Free energy of the spin-½ anisotropic XY ferromagnet in a field on the hyperkagome lattice at T = 6

The infinite hyperkagome lattice has sites A to F in each cell (x,y,z). The bonds are A–B(1,0,0), A–C, A–D, A–F(0,0,−1), B–C, B–E, B–F(−1,0,−1), C–D, C–E, D–E(0,−1,0), D–F, E–F(0,1,0) and their translates, where a bare letter means cell 0. Each site has Pauli matrices X, Y, Z, and H is the sum of −2 XᵢXⱼ − YᵢYⱼ over bonds and −2 Zᵢ over sites. Bound f = −T ln tr e^(−H/T) per site.

Bounds are rounded outwards (lower ones down, upper ones up). Gaps and their scale Δ come from the printed numbers, and Δ is rounded up.

Cover the lattice with copies of a tile of N sites. The product of their Gibbs states gives Nf ≤ −T ln tr e^(−H_tile/T) + ⟨cut bonds⟩ (Gibbs–Bogoliubov). For a lower bound, put bonds related by H's symmetries in one class, and divide each coupling in the tile by the share of its class that the tiles keep. H is then the mean of that tiling's symmetric images, and as f is concave in H, Nf is at least the scaled tile's free energy.

The tile 1 = A, 2 = B, 3 = C, 4 = D, 5 = E, 6 = F has the trace e^(2.88) + e^(2.88) + e^(2.17) + e^(2.12) + e^(2.03) + … ≈ 145.19, and the cut bonds average zero, so f ≤ −4.9780. Scaling 1–3, 2–3, 1–4, 3–4, 2–5, 3–5, 4–6 by 12/7 makes the trace e^(4.49) + e^(4.41) + e^(3.39) + e^(3.25) + e^(2.91) + … ≈ 376.5, so f ≥ −5.9310.

Now order the sites by z, then y, then x, then letter. Give each a shield, a few earlier sites, and let h be its bonds to earlier sites plus its field. By strong subadditivity, f is at least the mean over sites of ⟨h⟩ − T[S(site and shield) − S(shield)]. Each term alone is at least −T ln λmax(R), where R is e^(−h/T) traced over the site.
A has the earlier neighbour F(0,0,−1), and R has eigenvalues 2.244, 2.269. Its shield then grows by E(0,−1,0), A(−1,0,0), F(−1,0,−1).
B has the earlier neighbours A(−1,0,0), F(−1,0,−1), and R has eigenvalues 2.112, 2.229, 2.588, 2.705. Its shield then grows by A, E(0,−1,0).
C has the earlier neighbours B, A, and R has eigenvalues 2.112, 2.229, 2.588, 2.705. Its shield then grows by E(0,−1,0), F(0,1,−1).
D has the earlier neighbours C, A, E(0,−1,0), and R has eigenvalues 2.244 (×2), 2.269 (×2), 2.396, 2.457, 3.330, 3.341. Its shield then grows by F(−1,0,0).
E has the earlier neighbours C, B, and R has eigenvalues 2.112, 2.229, 2.588, 2.705. Its shield then grows by F(0,1,−1), F(−1,1,−1).
F has the earlier neighbours D, E(0,−1,0), and R has eigenvalues 2.112, 2.229, 2.588, 2.705. Its shield then grows by F(−1,0,0), F(−1,−1,0).
So −ln(2.269 × 2.705 × 2.705 × 3.341 × 2.705 × 2.705) gives f ≥ −6.01. The Markov entropy decomposition instead minimizes that mean over density matrices that agree wherever their images under H's symmetries overlap, with shields grown to k sites. Its gap to the best tiling's f ≤ −4.9780 is given relative to Δ = 1.23, the most that the best lower bound lets f lie below −T ln 2.
k | unknown averages | f ≥ | gap/Δ | time
1 | 51 | −5.5472 | 46% | 0.4 s
2 | 61 | −5.5295 | 45% | 0.3 s
3 | 278 | −5.4161 | 36% | 1 s
4 | 1280 | −5.3809 | 33% | 6 s

These are some uncertified averages in the density matrices that attain those bounds, with a dash where none of them holds the sites.
average | k = 1 | k = 2 | k = 4
⟨XX⟩ on A, B(1,0,0) | 0.484 | 0.483 | 0.418
⟨YY⟩ on A, B(1,0,0) | 0.148 | 0.133 | 0.140
⟨Z⟩ on A | 0.237 | 0.236 | 0.246
⟨XX⟩ on A, E(0,−1,0) | 0.522 | 0.458 | 0.242
⟨XX⟩ on F(0,0,−1), E(0,−1,0) | – | 0.864 | 0.229
⟨XX⟩ on B, A | 0.811 | 0.835 | 0.252

With translations as the only lattice symmetry, k = 2 gives −5.5841. For comparison, the high-temperature series −T ln 2 − 7T⁻¹ − 6T⁻² + (185/6)T⁻³ is no bound. It is set beside the bounds on f here.
T | k = 2 ≥ | tiles ≤ | series
24 | −16.970 | −16.844 | −16.935
12 | −9.002 | −8.737 | −8.925
6 | −5.530 | −4.978 | −5.349
3 | −4.501 | −3.505 | −3.937
3/2 | −4.403 | −3.079 | 0.763